An off-centre donor in a parabolic well

The confinement has ω_z = 0.5. In effective atomic units and without spin, H = ½p² + 0.125(z − 1)² − 1/r. Enclose E, the second level with L_z = m = 0, in the 3D continuum.

Bounds, including intermediate ones, are rounded outwards (lower ones down, upper ones up). Gaps and percentages come from the printed numbers.

Expanded, H = H₀ − 1/r with H₀ = ½p² + 0.125z² − 0.25z + 0.125. Its spectrum in the sector starts at E₀ = 0.5·0.5 = 0.25.

Dropping the harmonic terms leaves the Coulomb level n = 2, so E ≥ −1/8. Giving 0.36p² to the attraction puts its level n = 2 at −0.125/0.72. Then H₀ − 0.36p² starts at 0.25·√0.28 ≥ 0.1322. Together, E ≥ −0.0415.

To prove E ≥ ε, show that H − ε has at most one negative eigenvalue. For a share t of the kinetic energy, write H − ε = [t(p² + λ²)/2 − 1/r] + W. The bracket is diagonal in the Sturmians, which are Coulomb functions with the common exponent λ and ⟨1/r⟩ = 1. Its entries are tλn − 1, with n = radial nodes + ℓ + 1, so only the first few are negative. If W ≥ 0, then W ≥ WP(PWP)⁻¹PW for any projector P (Aronszajn), and with P on a few Sturmians that leaves a finite matrix.

Now P takes all Sturmians with n ≤ N. The upper bound is Rayleigh–Ritz's in the same shells, with its own λ, and both are checked in interval arithmetic.
N | functions | λ | t | lower | upper | gap/binding | seconds, given λ
2 | 3 | 1.2 | 0.31 | −0.02 | 0.38 | 2.8 | 0.02
3 | 6 | 1.2 | 0.26 | 0.027 | 0.31 | 2.0 | 0.01
5 | 15 | 1.2 | 0.2 | 0.079 | 0.171 | 0.64 | 0.02
7 | 28 | 1 | 0.25 | 0.091 | 0.130 | 0.27 | 0.02
10 | 55 | 1 | 0.237 | 0.0988 | 0.1105 | 0.081 | 0.03
14 | 105 | 1.5 | 0.116 | 0.1038 | 0.10681 | 0.021 | 0.06
20 | 210 | 2 | 0.067 | 0.10585 | 0.106194 | 0.0024 | 0.1
28 | 406 | 2 | 0.067 | 0.106122 | 0.1061386 | 1.2e-4 | 0.3
36 | 666 | 2 | 0.067 | 0.10613609 | 0.10613696 | 6.0e-6 | 1
The binding energy obeys 0.14386304 ≤ E₀ − E ≤ 0.14386391, and relative gaps use its lower end. The earlier lower bounds fall short of the best upper one by 161% (free atom) and 103% (shared kinetic energy). For a host like ZnSe (mass 0.16, permittivity 9) the energy unit is 53.8 meV, so this level lies about 7.74 meV below E₀.

Keeping only the lowest angular momenta, at N = 20 and the same λ, with t searched afresh:
max ℓ | its weight in ψ at N = 36 (uncertified) | lower | upper
0 | 0.5069 | −0.22 | 0.58
1 | 0.0658 | −0.12 | 0.30
2 | 0.2258 | −0.01 | 0.26
3 | 0.0777 | 0.030 | 0.172
4 | 0.0526 | 0.071 | 0.162

The best Ritz function's moments (uncertified) are ⟨1/r⟩ ≈ 0.292, ⟨x² + y²⟩ ≈ 30.6, ⟨z²⟩ ≈ 1.95 and ⟨z⟩ ≈ 0.963.

Other levels, bounded the same way:
sector | level | lower | upper | level − E ≥ | ≤
m = 1 | 1 | 0.08108 | 0.08109 | −0.02506 | −0.02504
m = 2 | 1 | 0.1742 | 0.1754 | 0.0680 | 0.0693
m = 0 | 1 | −0.33136 | −0.33135 | −0.43750 | −0.43748

Varying the offset, which leaves E₀ the same:
offset | binding at least | at most
0.1 | 0.14718 | 0.14720
0.6 | 0.14629 | 0.14631
1 | 0.14386 | 0.14387
1.3 | 0.14009 | 0.14012